Order of two Bloch levels at M in a hexagonal lattice with space group P3̄1c

A particle in the infinite continuum has H = −∇² + V, with

V = 1.5 C₁ − 0.3 C₂
C₁ = [sin x − sin y − sin(x − y)] sin z
C₂ = cos(3x − 2y + z) − cos(3x − y + z) − cos(2x − 3y − z) + cos(2x + y − z) + cos(x − 3y − z) − cos(x + 2y − z)

The coordinates are the phases bᵢ·r of the cell's reciprocal basis, so ∇² = ∂x² + ∂x∂y + ∂y² + 1.5∂z², with energies in units of ħ²b₁²/2m. Reciprocal vectors G = (h, j, l) have integer entries, and |G|² = h² + hj + j² + 1.5l².

At Bloch vector k = (1/2, 0, 0), sector A is odd under (x, y, z) → (−x, −x + y, z + π) and (−x, −y, −z). Sector B is even under (−x, −x + y, z + π) and (−x, −y, −z). Bound their lowest levels, E_A and E_B, and Δ = E_B − E_A.

Bounds are rounded outwards (lower ones down, upper ones up), and each term in a sum's upper bound is rounded up. Percentages, and bounds on Δ for this V, come from the printed numbers.

Term by term V ≥ −(1.5×3 + 0.3×6) = −6.3, and subdividing the cell proves V ≥ v = −3.33.

Sector A has symmetrized waves of kinetic energy 0.25, 1.75, 1.75, …, of which 13 are needed.

function | kinetic energy t | mean square
f₁ = sin(x/2) | 0.25 | 1/2
f₂ = cos(x/2) sin z | 1.75 | 1/4
f₃ = sin(x/2 − y + z) | 2.25 | 1/2
f₄ = sin(x/2 − y − z) | 2.25 | 1/2
f₅ = sin(3x/2 − y + z) − sin(x/2 + y − z) | 3.25 | 1
f₆ = sin(3x/2 − y − z) − sin(x/2 + y + z) | 3.25 | 1
f₇ = cos(3x/2) sin z | 3.75 | 1/4
f₈ = sin(5x/2 − y + z) − sin(3x/2 + y − z) | 6.25 | 1
f₉ = sin(5x/2 − 2y + z) − sin(x/2 + 2y − z) | 6.75 | 1
f₁₀ = sin(3x/2 − 3y − z) | 8.25 | 1/2
f₁₁ = sin(5x/2 − 3y − z) + sin(x/2 − 3y − z) | 9.25 | 1
f₁₂ = sin(7x/2 − 2y + z) − sin(3x/2 + 2y − z) | 10.75 | 1
f₁₃ = sin(7x/2 − y + z) − sin(5x/2 + y − z) | 11.25 | 1

C₁f₁ = (1/2) f₂ − (1/2) f₃ + (1/2) f₄ + (1/4) f₅ − (1/4) f₆ − (1/2) f₇
C₂f₁ = (1/2) f₈ − (1/2) f₉ + f₁₀ − (1/2) f₁₁ + (1/2) f₁₂ − (1/2) f₁₃
Vf₁ = 0.75 f₂ − 0.75 f₃ + 0.75 f₄ + 0.375 f₅ − 0.375 f₆ − 0.75 f₇ − 0.15 f₈ + 0.15 f₉ − 0.3 f₁₀ + 0.15 f₁₁ − 0.15 f₁₂ + 0.15 f₁₃

So f₁ has energy θ = 0.25, and squared couplings (after normalization) w₂ = 0.75²/2 = 0.28125, w₃ = 0.75² = 0.5625, w₄ = 0.75² = 0.5625, w₅ = 0.375²×2 = 0.28125, w₆ = 0.375²×2 = 0.28125, w₇ = 0.75²/2 = 0.28125, w₈ = 0.15²×2 = 0.045, w₉ = 0.15²×2 = 0.045, w₁₀ = 0.3² = 0.09, w₁₁ = 0.15²×2 = 0.045, w₁₂ = 0.15²×2 = 0.045 and w₁₃ = 0.15²×2 = 0.045. W = V − v is nonnegative with mean 3.33 in f₁, so Cauchy–Schwarz gives W ≥ |Wf₁⟩⟨Wf₁|/⟨f₁, Wf₁⟩ (Aronszajn). This rank-one term lifts the lowest level of −∇² + v from −3.08 to at least E, for any E between that and the next level, −1.58, at which Σ w/(t + v − E) ≤ 3.33²/(E + 3.08) − 3.33. At E = −1.7 the left side is 0.28125/0.12 + 1.125/0.62 + 0.5625/1.62 + 0.28125/2.12 + 0.045/4.62 + 0.045/5.12 + 0.09/6.62 + 0.045/7.62 + 0.045/9.12 + 0.045/9.62 ≤ 2.344 + 1.815 + 0.348 + 0.133 + 0.010 + 0.009 + 0.014 + 0.006 + 0.005 + 0.005 = 4.689 and the right is at least 4.705, so E_A ≥ −1.7. V averages 0 in f₃, so f₁ + u f₃ has energy (0.25 − 1.5 u + 2.25 u²)/(1 + u²), and u = 0.33 gives E_A ≤ 0.01.

Sector B starts at t = 0.25, 0.75, 1.75, …, of which ten are needed.

function | t | mean square
g₁ = cos(x/2) | 0.25 | 1/2
g₂ = sin(x/2) sin z | 1.75 | 1/4
g₃ = cos(3x/2 − y + z) − cos(x/2 + y − z) | 3.25 | 1
g₄ = cos(3x/2 − y − z) − cos(x/2 + y + z) | 3.25 | 1
g₅ = sin(3x/2) sin z | 3.75 | 1/4
g₆ = cos(5x/2 − y + z) − cos(3x/2 + y − z) | 6.25 | 1
g₇ = cos(5x/2 − 2y + z) − cos(x/2 + 2y − z) | 6.75 | 1
g₈ = cos(5x/2 − 3y − z) − cos(x/2 − 3y − z) | 9.25 | 1
g₉ = cos(7x/2 − 2y + z) − cos(3x/2 + 2y − z) | 10.75 | 1
g₁₀ = cos(7x/2 − y + z) − cos(5x/2 + y − z) | 11.25 | 1

C₁g₁ = (1/2) g₂ + (1/4) g₃ − (1/4) g₄ + (1/2) g₅
C₂g₁ = −(1/2) g₆ + (1/2) g₇ − (1/2) g₈ + (1/2) g₉ − (1/2) g₁₀
Vg₁ = 0.75 g₂ + 0.375 g₃ − 0.375 g₄ + 0.75 g₅ + 0.15 g₆ − 0.15 g₇ + 0.15 g₈ − 0.15 g₉ + 0.15 g₁₀

Here θ = 0.25, and w₂ = 0.75²/2 = 0.28125, w₃ = 0.375²×2 = 0.28125, w₄ = 0.375²×2 = 0.28125, w₅ = 0.75²/2 = 0.28125, w₆ = 0.15²×2 = 0.045, w₇ = 0.15²×2 = 0.045, w₈ = 0.15²×2 = 0.045, w₉ = 0.15²×2 = 0.045 and w₁₀ = 0.15²×2 = 0.045. Now W has mean 3.33, and E = −2.59 lies between −3.08 and −2.58. The sum is 0.28125/1.01 + 0.5625/2.51 + 0.28125/3.01 + 0.045/5.51 + 0.045/6.01 + 0.045/8.51 + 0.045/10.01 + 0.045/10.51 ≤ 0.279 + 0.225 + 0.094 + 0.009 + 0.008 + 0.006 + 0.005 + 0.005 = 0.631, against 3.33²/0.49 − 3.33 ≥ 19.3, so E_B ≥ −2.59. V averages 0 in g₂, so g₁ + u g₂ has energy (0.25 + 0.75 u + 0.875 u²)/(1 + 0.5 u²), and u = −0.45 gives E_B ≤ 0.09.

So far −2.6 ≤ Δ ≤ 1.79, which leaves the order open. Now let P project on a sector's n functions of least kinetic energy, listed above or not. Ritz's upper bound ignores the rest. Schur's lower bound keeps the couplings to them, but lowers V to −3.33 among them. Aronszajn's lowers W = V + 3.33 ≥ 0 to WP(PWP)⁻¹PW, and also bounds the second level, which Temple's inequality needs.

sector | n | Ritz (upper) | Schur | Aronszajn | Temple | (upper − best lower)/splitting | time
A | 1 | 0.25 | −2.03 | −1.70 | no bound | 2521% | 6 ms
A | 3 | 0.05 | −1.99 | −1.51 | no bound | 2017% | 5 ms
A | 9 | −0.55 | −0.94 | −0.87 | −1.55 | 414% | 7 ms
A | 20 | −0.676 | −0.744 | −0.738 | −1.014 | 80% | 9 ms
A | 47 | −0.7174 | −0.7230 | −0.7227 | −0.7721 | 6.9% | 18 ms
A | 106 | −0.72192 | −0.72207 | −0.72206 | −0.72421 | 0.18% | 47 ms
A | 221 | −0.7220422 | −0.7220443 | −0.7220443 | −0.7220983 | 0.0027% | 0.2 s
B | 1 | 0.25 | −2.59 | −2.59 | no bound | 3672% | 4 ms
B | 4 | −0.24 | −1.35 | −1.17 | no bound | 1203% | 5 ms
B | 9 | −0.51 | −0.76 | −0.72 | −2.07 | 272% | 6 ms
B | 22 | −0.608 | −0.661 | −0.656 | −1.086 | 62% | 9 ms
B | 49 | −0.6387 | −0.6461 | −0.6456 | −0.7527 | 8.9% | 17 ms
B | 109 | −0.644617 | −0.644719 | −0.644716 | −0.647591 | 0.13% | 57 ms
B | 222 | −0.6447054 | −0.6447080 | −0.6447079 | −0.6448196 | 0.0032% | 0.2 s

Hence 0.0773343 ≤ Δ ≤ 0.0773389, and A is lower. The table's percentages take the splitting as 0.0773366. Among all the levels at this k (uncertified), E_A is band 1 and E_B is band 2.

First-order perturbation theory gives Δ = 0, missing the splitting. Second order gives 0.25 − 0.28125/1.5 − 1.125/2 − 0.5625/3 − 0.28125/3.5 − 0.045/6 − 0.045/6.5 − 0.09/8 − 0.045/9 − 0.045/10.5 − 0.045/11 ≈ −0.807 for A, which is provably too low, by about 110% of |Δ|. For B it gives 0.25 − 0.28125/1.5 − 0.5625/3 − 0.28125/3.5 − 0.045/6 − 0.045/6.5 − 0.045/9 − 0.045/10.5 − 0.045/11 ≈ −0.233, which is provably too high, by about 532% of |Δ|.

By Hellmann–Feynman, ⟨C⟩ is a level's slope in that term's amplitude. Every term has mean 0 in f₁ and g₁. The means in the converged states are uncertified, and the last column is proved.

term | mean in state A | in state B | Δ without the term
C₁ | −1.15 | −1.22 | [0.0109, 0.0110]
C₂ | 0.04 | −0.003 | [0.0635, 0.0636]